The ground-state spin of Ni₉ as a tube of 3 stacked triangles

All 9 sites are Ni²⁺ (s = 1). H = Σ J Sᵢ·Sⱼ over 15 bonds (model values, cm⁻¹):
J = 12 on 4–5, 4–6, 5–6
J = −8 on 1–4, 2–5, 3–6, 4–7, 5–8, 6–9
J = 4 on 1–2, 1–3, 2–3, 7–8, 7–9, 8–9
Without diagonalizing, which total spin from 0 to 9 has the least energy E(S)? M is the total Sᶻ.

Bounds are rounded outwards (lower ones down, upper ones up) unless marked “about”. Differences and the percentage come from the printed bounds.

Lieb–Mattis fails on the loop 1–2–3–1, with its 3 antiferromagnetic bonds. A best collinear state turns 2, 5, 8 down and frustrates 1–3, 4–6, 7–9, for an energy −108 + 2×20 = −68 and |M| = 3.

S(A) sums the spins on the sites A, and a ⊗ b → c gives the sizes of two spins and of their sum. In a coupled state Sᵢ acts as gᵢS(A) (projection theorem), with g = 1 at first. Joining A to B adds the energy K times the product S(A)·S(B), where K = Σ J gᵢgⱼ over the bonds between them:
  Align S(1,4,7) to 3: g = 1/3, inner bonds −2×8×1 = −16.
  Align S(2,5,8) to 3: g = 1/3, inner bonds −2×8×1 = −16.
  Align S(3,6,9) to 3: g = 1/3, inner bonds −2×8×1 = −16.
  S(2,5,8) with S(3,6,9), 3 ⊗ 3 → 3: product (12 − 12 − 12)/2 = −6, K = 2×4×(1/3)×(1/3) + 12×(1/3)×(1/3) = 20/9, energy −40/3; g scales by 1/2 and 1/2.
  S(1,4,7) with S(2,3,5,6,8,9), 3 ⊗ 3 → 0: product (0 − 12 − 12)/2 = −12, K = 4×4×(1/6)×(1/3) + 2×12×(1/6)×(1/3) = 20/9, energy −80/3.
So min E ≤ −3×16 − 40/3 − 80/3 = −88, with S = 0. A matrix-product state certifies E(0) ≤ −91.675. Any sector with a lower bound above that is out.

Split H − 8M into solvable pieces, whose minima add up to a lower bound. M′ is a piece's own M:
  −8 S₁·S₄ is least at 1 ⊗ 1 → 2: 8×(−1) = −8; likewise S₂·S₅, S₃·S₆, S₄·S₇, S₅·S₈ and S₆·S₉
  2 S(1,2,3)² − 8M′ is least at spin 1: 2×2 − 8×1 = −4; likewise S(7,8,9)²
  6 S(4,5,6)² − 8M′ is least at spin 0: 6×0 − 8×0 = 0
The pieces' fields total 8 on every site. Subtract the squares' s(s+1) terms, 60. The sum is −6×8 − 2×4 − 60 = −116, so at M = S, E(S) ≥ −116 + 8S. That reaches −91.675 at S ≈ 3.04, and excludes S ≥ 4.

A moment bound minimizes ⟨H⟩ requiring only ⟨O†O⟩ ≥ 0 for spin polynomials O of a given degree (at degree 3, scalars and vectors on connected sites), and that S² acts as S(S+1) in the moments used. Optimality adds two facts about a sector's lowest state: ⟨[H, Sᵢ·Sⱼ×Sₖ]⟩ = 0, and ⟨[O, [H, O]]⟩ ≥ 0 for O = Σ c Sᵢ·Sⱼ. Certified bounds on E(S) (costs are for S = 0), with a dash where one wasn't run:
S | multiplets | degree 1 (6 moments, <0.1 s) ≥ | degree 2 (80, <0.1 s) ≥ | + optimality (80, 0.1 s) ≥ | + degree 3 (400, 0.6 s) ≥ | trial ≤
0 | 232 | −156.001 | −94.079 | −93.904 | −91.865 | −91.675
1 | 603 | −154.050 | −92.078 | −91.945 | −90.108 | −89.640
2 | 750 | −150.142 | −88.061 | – | – | –
3 | 672 | −144.258 | −81.987 | – | – | –
The spins not listed are already excluded.

Degree 1 removes none; degree 2 removes S = 2 and 3; optimality removes none; degree 3 removes S = 1. E(0) is enclosed to 0.19 cm⁻¹ (0.21% of 91.675). So the ground state has S = 0, and not the collinear 3. The lowest level of another spin lies between −90.108 + 91.675 = 1.567 and −89.64 + 91.865 = 2.225 cm⁻¹ higher. In H − hM, no higher spin crosses before h = 1.567 cm⁻¹, about 1.7 T at g = 2 (0.9337 cm⁻¹ per tesla).

Uncertified, symmetrized ⟨Sᵢ·Sⱼ⟩ at S = 0 in the last relaxation (trial state in brackets), for one bond of each symmetry class: −0.80 (−0.79) on 1–2, 0.93 (0.94) on 1–4, −0.78 (−0.77) on 4–5.